Temple's bound with a proved gap for an open chain of 12 sites in the Hubbard model

The 12 sites have one orbital each, and the 11 bonds are 1–2–…–12. The Hamiltonian is H = −t Σ hᵢⱼ + U Σ nᵢ↑nᵢ↓, where hᵢⱼ = Σσ (c†ᵢσ cⱼσ + h.c.) hops along a bond. Here t = 1 and U = 2, so energies are in units of t.

With five electrons and total spin 1/2, this finite lattice model has 8,580 multiplets, with energies E₀ ≤ E₁ ≤ …. We bound E₀ from both sides, using only products of the Hamiltonian with vectors.

Bounds are rounded outwards: lower ones (including Temple's ρ) down, and upper ones (the mean energies) up. Differences and percentages come from the printed numbers.

Temple's inequality says that a state with mean energy m and variance σ² gives E₀ ≥ m − σ²/(ρ − m), provided that m < ρ ≤ E₁. It follows from ⟨(H − E₀)(H − ρ)⟩ ≥ 0. A Ritz value for E₁ is an upper bound, so it can't serve as ρ. But the repulsion is positive, so no level Eⱼ falls as U grows, and at U = 0 all are known. The one-electron levels are ±1.942, ±1.771, ±1.497, ±1.136, ±0.709 and ±0.241. Listing their occupations from the lowest up, the free doublets begin:

level | occupations | energy
E₀ | 221 | −8.923
E₁ | 212 | −8.649
E₂ | 2201 | −8.562
E₃ | 122 | −8.478
E₄–E₅ | 2111 | −8.288
E₆ | 22001 | −8.135
E₇–E₈ | 1211 | −8.117
E₉ | 2021 | −8.014
E₁₀ | 2102 | −7.927

The free E₁ gives ρ = −8.649, but at U = 2 the best trial state has m = −8.173854, which is above it. So start from E₁₀ ≥ −7.927 and raise U in steps, with the start and the steps planned from the numerical low spectrum up to the final U. Eⱼ ≥ x means that at most j levels lie below x, so finding i of them in a window under x leaves at most j − i below the window, there and at all larger U. Residuals verify each value to 10⁻⁴ (0.3 s in all, without the planning).

U | known | eigenvalues found below that | conclusion
0.15 | E₁₀ ≥ −7.927 | −7.9356 | E₉ ≥ −7.936
0.3 | E₉ ≥ −7.936 | −7.9557, −7.9575, −7.9813 | E₆ ≥ −7.982
0.55 | E₆ ≥ −7.982 | −7.9996, −8.0080 | E₄ ≥ −8.009
1.1 | E₄ ≥ −8.009 | −8.0232, −8.0692 | E₂ ≥ −8.070
1.5 | E₂ ≥ −8.070 | −8.0733 | E₁ ≥ −8.074

So ρ = −8.074 is valid at U = 2, whereas such a chain from E₆ or E₉ is estimated to end near −8.17 or −8.16. The trial states are Lanczos vectors grown from the free ground doublet, which has Σ⟨nᵢ↑nᵢ↓⟩ = 2×0.0046 + 2×0.0397 + 2×0.0709 + 2×0.0591 + 2×0.0476 + 2×0.0473 = 0.5384, and so m ≈ −8.923 + 2×0.5384. The tridiagonal matrix begins with −7.85, −2.03, −1.91, 2.18, −1.25 on its diagonal and 1.24, 2.34, 4.39, 3.64 beside it. Lehmann's bound is Temple's for the vector of the same Krylov space that makes it highest. Widths are shares of the 0.329 that m gains in all.

Lanczos steps | m ≥ E₀ | σ² | ρ − m | Temple | width | Lehmann | width
0 | −7.845 | 1.53 | −0.229 | no bound | – | no bound | –
1 | −8.0973 | 0.218 | 0.0233 | −17.5 | 2858% | −17.0 | 2706%
2 | −8.1378 | 0.1433 | 0.0638 | −10.39 | 685% | −9.58 | 438%
3 | −8.158 | 0.0403 | 0.084 | −8.64 | 147% | −8.49 | 101%
4 | −8.1668 | 0.0222 | 0.0928 | −8.41 | 74% | −8.31 | 44%
6 | −8.172 | 0.00496 | 0.098 | −8.223 | 16% | −8.198 | 7.9%
8 | −8.1734 | 0.00133 | 0.0994 | −8.187 | 4.1% | −8.1798 | 1.9%
10 | −8.17375 | 0.000365 | 0.09975 | −8.1775 | 1.1% | −8.1755 | 0.53%
12 | −8.173834 | 0.0000745 | 0.099834 | −8.17459 | 0.23% | −8.17422 | 0.12%
15 | −8.173854 | 0.000010 | 0.099854 | −8.17396 | 0.032% | −8.173901 | 0.014%

Taking E₀ ≈ −8.173854, after four steps the upper bound is off by 0.0071 and Temple's by 0.24. The inequality allows the admixed states to sit at ρ, 0.0999 above E₀, while their typical excitation energy σ²/(m − E₀) is 0.0222/0.0071 ≈ 3.1. The numerical E₁ ≈ −7.954 in place of ρ would narrow Temple's last bracket by a factor of 2.20. Temple's last bound is −8.17396, and Lehmann's best gives −8.173901 ≤ E₀ ≤ −8.173854. This doublet is nondegenerate, with the next at least 0.099854 higher.